Casimir inequalities for the spin-(3/2, ½, ½) Heisenberg chain with pendant triangles

Each cell n ∈ ℤ has spins aₙ, bₙ and cₙ of lengths 3/2, ½ and ½ (ħ = 1), and

H = Σₙ [2 aₙ·aₙ₊₁ − aₙ·bₙ − aₙ·cₙ + bₙ·cₙ].

Bound the ground-state energy per cell, e, in exact rationals by adding angular momenta.

Bounds and percentage ranges are rounded outwards (lower ends down, upper ends up). The gap and percentages come from the printed bounds.

Averaged over n, let x = ⟨aₙ·aₙ₊₁⟩, y = ⟨aₙ·bₙ + aₙ·cₙ⟩/2 and z = ⟨bₙ·cₙ⟩, so that e = 2x − 2y + z. A block here is two groups of spins, with one coupling inside each and one between them. The pairs in a group of total length A add up to [A(A + 1) − Σs(s + 1)]/2, and groups of lengths A ≥ B have a scalar product in [−B(A + 1), AB]. A block's lowest level, averaged over its images under the lattice's symmetries, is a linear inequality on the means, and a linear program combines these.

Single bonds give x ≥ −15/4, y ≤ 3/4 and z ≥ −3/4, so e ≥ −15/2 − 3/2 − 3/4 = −39/4 = −9.75.

Blocks of three spins:
- a₂·(a₁ + a₃) ≥ −3/2×(3 + 1), so x ≥ −3 (the last optimum had −15/4).
- With b₁ + c₁ of length 0 or 1, −2 a₁·(b₁ + c₁) + 3 b₁·c₁ is at least 0 − 9/4 = −9/4 or −3 + 3/4 = −9/4, so −4y + 3z ≥ −9/4 (was −21/4).
Then e = 2x − (2/3)y + (1/3)(−4y + 3z) ≥ −6 − 1/2 − 3/4 = −29/4 = −7.25. An optimal point is x = −3, y = 3/4, z = 1/4. Such blocks of four, five or six gain nothing in x, y and z alone.

All two-group blocks of up to six among seven consecutive spins (ordered a₁, b₁, c₁, a₂, …), with 10 unknowns, stay at −29/4.

From above, take products of blocks in which two groups at full length are coupled to their least total spin. The projection theorem gives the moments, and a bond between blocks has their product. Periods of 1, 2 and 3 cells were searched.
- Single spins, repeated every two cells: point a₁, b₁, c₁ up and a₂, b₂, c₂ down. Then x = −9/4, y = 3/4 and z = 1/4, so e ≤ −23/4 = −5.75.
- Pairs: nothing lower was found.
- Up to five spins: nothing lower was found.

Numerically, locally translation-invariant density matrices on 9 spins certify e ≥ −6.845 (1 s for the best cluster tried), and a matrix-product state of bond dimension 32 certifies e ≤ −6.660 (1 s). The gap between the rational bounds −29/4 and −23/4 is 1.50, about 23% of |e| ≈ 6.660. By the numerical bounds, the rational lower bound's own error is 27 to 40% of that gap.

The matrix-product state has x = −2.758, y = 0.697 and z = 0.250 (uncertified). Its excess over −29/4, which includes its own error, is the sum of each inequality's slack times its multiplier:

inequality | slack | multiplier | product
x ≥ −3 | 0.242 | 2 | 0.484
y ≤ 3/4 | 0.053 | 2/3 | 0.035
−4y + 3z ≥ −9/4 | 0.212 | 1/3 | 0.071

These products, from the rounded means, add up to 0.590.

With coupling J on the z bonds, e = 2x − 2y + Jz. The inequalities above give:

J | optimal x, y, z | e ≥
0 to 3/2 | −3, 3/4, 1/4 | −15/2 + (1/4)J
3/2 to 8 | −3, 0, −3/4 | −6 − (3/4)J